How much charge puts LiHe⁴⁺'s 3dδ level at −0.78125?

An electron in ℝ³ has H = −½Δ − λ(3/r_A + 2/r_B) in atomic units, with A and B fixed 0.8 apart. 3dδ is the lowest level with axial angular momentum 2. We enclose the coupling λ at which its energy is −0.78125.

Bounds are rounded outwards (lower ones down, upper ones up), and the denominator ⟨P·WP⟩ is rounded down. Gaps come from the printed bounds.

Put ξ = (r_A+r_B)/0.8, η = (r_B−r_A)/0.8 and ψ = (x+iy)²e^(−0.5ξ)P(ξ,η), with AB along z. Times 2r_Ar_B, the equation becomes LP = λWP, with W = 4ξ + 0.8η ≥ 3.2 and
LP = −(ξ²−1)(P_ξξ − P_ξ) − 6ξ(P_ξ − 0.5P) − (1−η²)(P_ηη − 0.25P) + 6ηP_η.
L is symmetric for the weight [(ξ²−1)(1−η²)]²e^(−ξ), under which ξ and η are independent, with ⟨ξ⟩ = 37/7, ⟨ξ²⟩ = 229/7, ⟨ξ³⟩ = 1633/7, ⟨ξ⁴⟩ = 13219/7, ⟨η²⟩ = 1/7, ⟨η⁴⟩ = 1/21 and ⟨η⁶⟩ = 5/231.

λ is the lowest eigenvalue of this problem, and Temple's bound needs a floor ρ under the second. The values of 1/λ are the eigenvalues of the attraction relative to −½Δ + 0.78125. For one charge Z they are (4/5)Z times 1/3 (once), 1/4, 1/5, …, from hydrogen's levels at m = 2. By Weyl's inequality, the sum's second is at most A's second plus B's first. So 1/λ₂ ≤ (12/5)(1/4) + (8/5)(1/3), and ρ = 15/17 will do. Adding the two top ones already gives λ ≥ 3/4.

L acts as
L(1) = 0.25 + 3ξ − 0.25η²,
L(η) = 6.25η + 3ξη − 0.25η³,
L(ξ) = −1 − 5.75ξ + 4ξ² − 0.25ξη²,
so P = 150 + ξ + 14η has LP = 36.5 + 444.25ξ + 87.5η + 4ξ² + 42ξη − 37.5η² − 0.25ξη² − 3.5η³ and WP = 600ξ + 120η + 4ξ² + 56.8ξη + 11.2η².
Then ⟨P·LP⟩/⟨P·WP⟩ ≈ 392745.04/516993.48, the mean, is between 0.759671 and 0.759672, so λ ≤ 0.759672. The residual f = LP − 0.76WP is
36.5 − 11.75ξ − 3.7η + 0.96ξ² − 1.168ξη − 46.012η² − 0.25ξη² − 3.5η³.
Averaged over η, f² is about 956.68 − 703.17ξ + 196.56ξ² − 22.629ξ³ + 0.92160ξ⁴, and its exact coefficients give ⟨f²⟩ ≤ 132. The variance is at most ⟨f²/W⟩/⟨P·WP⟩, and W ≥ 3.2 puts that under 132/(3.2×516993.48) ≤ 7.98×10⁻⁵. Temple's bound, mean − variance/(ρ − mean), is λ ≥ 0.759671 − 7.98×10⁻⁵/(15/17 − 0.759672) ≥ 0.75902.

Goerisch's device recovers what W ≥ 3.2 wastes: for any polynomial w, ⟨f²/W⟩ ≤ 2⟨fw⟩ − ⟨Ww²⟩ + ⟨(f−Ww)²⟩/3.2. From 41.3 at w = 0, the best w of degrees (0,1) in ξ and η gives 36.0 (λ ≥ 0.759103), (1,2) gives 14.4 (λ ≥ 0.759443), (1,4) gives 14.4 (λ ≥ 0.759443), (2,6) gives 8.80 (λ ≥ 0.759532) and (4,8) gives 6.72 (λ ≥ 0.759565).

At w = 0, dropping any term but the 150 from 150 + ξ + 14η leaves [0.7533, 0.7601] without 14η and [0.7584, 0.7598] without ξ.

Lehmann's method maximizes Temple's bound over all P of given degrees in ξ and η, still with ρ = 15/17. The small w has the same degrees as P, and the large w, which the gap refers to, one more in ξ and two more in η. Each row raises whichever degree turns out to help more.
degrees | λ ≥ (small w) | λ ≥ (large w) | λ ≤ | gap/λ | time
(0,0) | 0.7527 | 0.7584 | 0.7602 | 0.24% | 2 ms
(0,1) | 0.75867 | 0.75937 | 0.75972 | 0.046% | 3 ms
(1,1) | 0.75921 | 0.75953 | 0.75967 | 0.018% | 7 ms
(1,2) | 0.759505 | 0.759587 | 0.759657 | 0.0092% | 10 ms
(2,2) | 0.759607 | 0.759629 | 0.759651 | 0.0029% | 20 ms
(3,2) | 0.7596349 | 0.7596421 | 0.7596500 | 0.0010% | 40 ms
(4,2) | 0.7596434 | 0.7596465 | 0.7596498 | 0.00043% | 60 ms
(5,2) | 0.7596465 | 0.7596482 | 0.7596497 | 0.00020% | 90 ms

By scaling, charges 3 and 2 at the distance 0.8λ have the energy (−0.78125)/λ². By the virial theorem, distance times energy falls as they part, so LiHe⁴⁺ at 0.8 has 3dδ below (−0.78125)/0.75965 ≤ −1.028.